²⁷Mg in the p1/2–s1/2–d5/2 shell model with a Gaussian force

²⁷Mg is modelled as six protons and nine neutrons outside an inert ¹²C core, in the finite basis of the orbits 0p1/2, 1s1/2 and 0d5/2 at ε = 0, 3.1 and 3.9 MeV. They interact only through the force v exp(−r₁₂²/b²), for oscillator orbitals of length b, with v = −30, −30, 0 and 0 MeV in triplet-even, singlet-even, triplet-odd and singlet-odd states. Bound the ground-state energy E, the lowest of 302 levels.

Bounds are rounded outwards (lower ones down, upper ones up). Gaps come from the printed numbers.

Diagonal elements of the interaction V, in MeV:
p1/2–p1/2, J = 0, 1: −1.71, −2.57
p1/2–s1/2, J = 0, 1: −2.89, −1.92 (T = 0) and 0, −0.96 (T = 1)
p1/2–d5/2, J = 2, 3: −2.52, −2.14 (T = 0) and −0.09, −1.50 (T = 1)
s1/2–s1/2, J = 0, 1: −2.44, −2.44
s1/2–d5/2, J = 2, 3: −0.93, −2.32 (T = 0) and −1.39, 0 (T = 1)
d5/2–d5/2, J = 0…5: −2.48, −1.45, −0.89, −1.20, −0.47, −2.35
Between J = 0 pairs in p1/2, s1/2, d5/2, V ≈ [−1.71, −0.39, −1.60; −0.39, −2.44, −0.80; −1.60, −0.80, −2.48].

Average over all determinants of protons (p1/2)² (s1/2)² (d5/2)², neutrons (p1/2)² (s1/2)² (d5/2)⁵. Pair counts times means of the unrounded V, isospin 0 then 1, are 3·(−2.566) + 3·(−1.711) for p1/2–p1/2, 4·(−2.165) + 12·(−0.722) for p1/2–s1/2, 7·(−2.299) + 21·(−0.909) for p1/2–d5/2, 3·(−2.441) + 3·(−2.441) for s1/2–s1/2, 7·(−1.737) + 21·(−0.579) for s1/2–d5/2 and (35/6)·(−1.839) + (91/6)·(−0.744) for d5/2–d5/2. With Σε = 39.7, this centroid gives E ≤ −86.61.

H is the sum over 105 pairs of V + (ε₁ + ε₂)/14, whose lowest eigenvalues, with their (J, T), are at least −3.829 (0⁺, 1), −3.095 (1⁺, 0), −2.666 (0⁻, 0), −2.253 (3⁺, 0) and −2.245 (2⁻, 0). So E ≥ 105·(−3.829) ≥ −402.05. By Sasaki's bound one pair state holds at most (15 − 1)/2 = 7 pairs, so filling the multiplets gives E ≥ 21·(−3.829) + 21·(−3.095) + 7·(−2.666) + 49·(−2.253) + 7·(−2.245) ≥ −290.18.

Minimizing ⟨H⟩ over two-body density matrices that obey necessary conditions gives a lower bound. Coupled to good angular momentum, the matrix has 30 entries, with ⟨T²⟩ ≥ 15/4. D, Q and G require ⟨O†O⟩ ≥ 0 for O = aa, a†a† and a†a, and T1 and T2 require ⟨O†O + OO†⟩ ≥ 0 for a†a†a† and a†a†a, in blocks labelled by the rank, parity and isospin of O. Where a row's optimum clearly violates a block not yet imposed, one is named. The last row gives up isospin averaging, to fix exactly Z = 6 valence protons.
conditions | blocks, largest size | E ≥ | gap | violated eigenvalue | time
D | 16, 3 | −401.95 | 10239% | G(1⁺, 0): −17 | 20 ms
DQ | 32, 3 | −109.64 | 655% | G(1⁺, 0): −0.97 | 30 ms
DG | 36, 3 | −97.06 | 243% | Q(3⁺, 0): −0.30 | 30 ms
DQG | 52, 3 | −92.57 | 95% | T2(3/2⁺, 1/2): −0.089 | 40 ms
+T1 | 75, 8 | −92.57 | 95% | T2(3/2⁺, 1/2): −0.089 | 0.1 s
+T2 | 102, 24 | −91.48 | 60% | – | 0.2 s
+sharp Z | 110, 48 | −90.01 | 11% | – | 1 s
From above, Hartree–Fock (0.2 s) gives −88.40 and diagonalization in the better parity sector (146 states, 80 ms) gives −89.66. So −90.01 ≤ E ≤ −89.66 MeV, with the lower bound from the +sharp Z row, whose own certificate isn't printed. Gaps to that upper bound are shares of 3.05 MeV, the trial state's gain below the centroid.

In the trial state, the DQG certificate's squares make up its gap of 2.91 MeV (G 61%, Q 39%). Of its 20 G blocks, these matter most. Listed, from unrounded values, are the lowest eigenvalue at the DQ optimum, the MeV lost if the block is dropped, its squares' value in the trial state, and the main transitions in its leading square.
block | eigenvalue | loss | value | transitions
(1⁺, 0) | −0.97 | 2.1 | 0.35 | 46% d5/2→d5/2, 39% p1/2→p1/2, 15% s1/2→s1/2
(3⁺, 0) | −0.97 | 1.1 | 0.59 | 47% d5/2→s1/2, 34% d5/2→d5/2, 19% s1/2→d5/2
(5⁺, 0) | −0.97 | 0.70 | 0.70 | 100% d5/2→d5/2
(3⁻, 0) | −0.46 | 0.042 | 0.09 | 96% d5/2→p1/2
(1⁻, 0) | −0.37 | 0.036 | 0.02 | 93% s1/2→p1/2, 7% p1/2→s1/2
(2⁻, 0) | −0.46 | 0.011 | 0.03 | 98% d5/2→p1/2

The orbits' occupations (uncertified), and the number of pairs in the fullest J = 0 isotriplet, with I the total spin:
optimum | p1/2 | s1/2 | d5/2 | pairs | ⟨I²⟩
DQ | 3.68 | 3.22 | 8.11 | 11.29 | −104.7
DQG | 3.95 | 3.30 | 7.75 | 3.29 | 0.0
+T1 | 3.95 | 3.30 | 7.75 | 3.29 | 0.0
+T2 | 3.96 | 3.63 | 7.41 | 3.12 | 0.1
Hartree–Fock | 4.00 | 3.81 | 7.19 | 3.00 | 14.5
diagonalization | 3.97 | 3.78 | 7.25 | 3.00 | 8.8
The +T2 optimum is still no state, as an odd number of nucleons has ⟨I²⟩ ≥ 3/4.

With ⟨H⟩ ≤ −89.66 added, the last rung proves that the lowest state has, on average, 3.84 to 4.00 nucleons in p1/2, 3.32 to 3.99 in s1/2 and 7.03 to 7.72 in d5/2.